Proving the ground-state spin of a complete bipartite graph of 2 and 4 sites as the repulsion varies

The six sites have one orbital each, and the eight bonds are 2–3, 1–3, 1–4, 1–5, 1–6, 2–4, 2–5 and 2–6. The Hamiltonian is H = −t Σ hᵢⱼ + Σ εᵢnᵢ + U Σ nᵢ↑nᵢ↓, where hᵢⱼ = Σσ (c†ᵢσ cⱼσ + h.c.) hops along a bond. Here t = 1, so energies are in units of t. The site energy εᵢ is 3 on sites 3, 4, 5 and 6, and 0 elsewhere.

E(S) is the finite model's lowest energy with six electrons and total spin S. Which spin is lowest at each point of 2 ≤ U ≤ 6?

Lower bounds are rounded down, intervals where the spin is proved are rounded inwards, and those that contain a crossing outwards. Percentages come from the printed intervals.

The one-electron levels are −1.702, 0, 3 (three times) and 4.702, so six free electrons leave an open shell, with two in the three orbitals at 3. Values on a grid prove nothing in between, but each E is a minimum of functions linear in U, and so is concave. It therefore lies above the chord through any two lower bounds, between their points, and below the straight line ⟨H(U)⟩ of any one trial state, whose slope is that state's number of doubly occupied sites. The lower bounds below come from verified Cholesky factorizations (the numbers of multiplets are 175 for S = 0 and 189 for S = 1; 0.2 s in all), and the lines from the lowest state at each point, rounded upwards.

U | E(0) ≥ | line above E(0) | E(1) ≥ | line above E(1) | other spins ≥
2 | 5.7052 | 2.8243 + 1.4405U | 5.7342 | 2.7931 + 1.4707U | 7.2164
3 | 7.0770 | 3.1833 + 1.298U | 7.1439 | 3.1152 + 1.343U | 7.9385
3.6 | 7.8255 | 3.5264 + 1.1943U | 7.9211 | 3.4425 + 1.2441U | 8.3346
3.95 | 8.2315 | 3.7892 + 1.1247U | 8.2469 | 6.2896 + 0.4956U | 8.5511
4 | 8.2875 | 3.8312 + 1.1142U | 8.2715 | 6.306 + 0.4915U | 8.5811
6 | 9.5105 | 7.497 + 0.3357U | 9.1016 | 7.0303 + 0.3453U | 9.5849

The lines above E(1) from U = 4 and 6 meet at U ≈ 4.9542, at a height of 8.7410. The nearest rival chord, under E(0), is at 8.8710 there and clears both ends too, so S = 1 on that whole interval. Between U = 3.95 and 4, the chord under E(1) minus the line 3.7892 + 1.1247U above E(0) goes from 0.015135 to −0.0165, which gives S = 0 from 3.95 up to 3.9739. Between U = 4 and 3.95, the chord under E(0) minus the line 6.306 + 0.4915U above E(1) goes from 0.0155 to −0.015925, which gives S = 1 from 4 down to 3.976. The points were chosen one at a time, each near the middle of a long stretch that was still open. Using every interval's chords and the lines from its two ends, they decide this much:

point added | proved | share of the range left open
2 and 6 | S = 0 on (2, 2.04); S = 1 on (5.33, 6) | 82%
4 | S = 0 on (2, 2.16); S = 1 on (3.99, 6) | 46%
3 | S = 0 on (2, 3.39); S = 1 on (3.98, 6) | 15%
3.6 | S = 0 on (2, 3.93); S = 1 on (3.98, 6) | 1.3%
3.95 | S = 0 on (2, 3.9739); S = 1 on (3.9752, 6) | 0.033%

The singlet and the triplet cross somewhere in 3.9739 ≤ U ≤ 3.9752. At U = 3.95 their lines' slopes are 1.1247 and 0.4956, so raising U favours the triplet.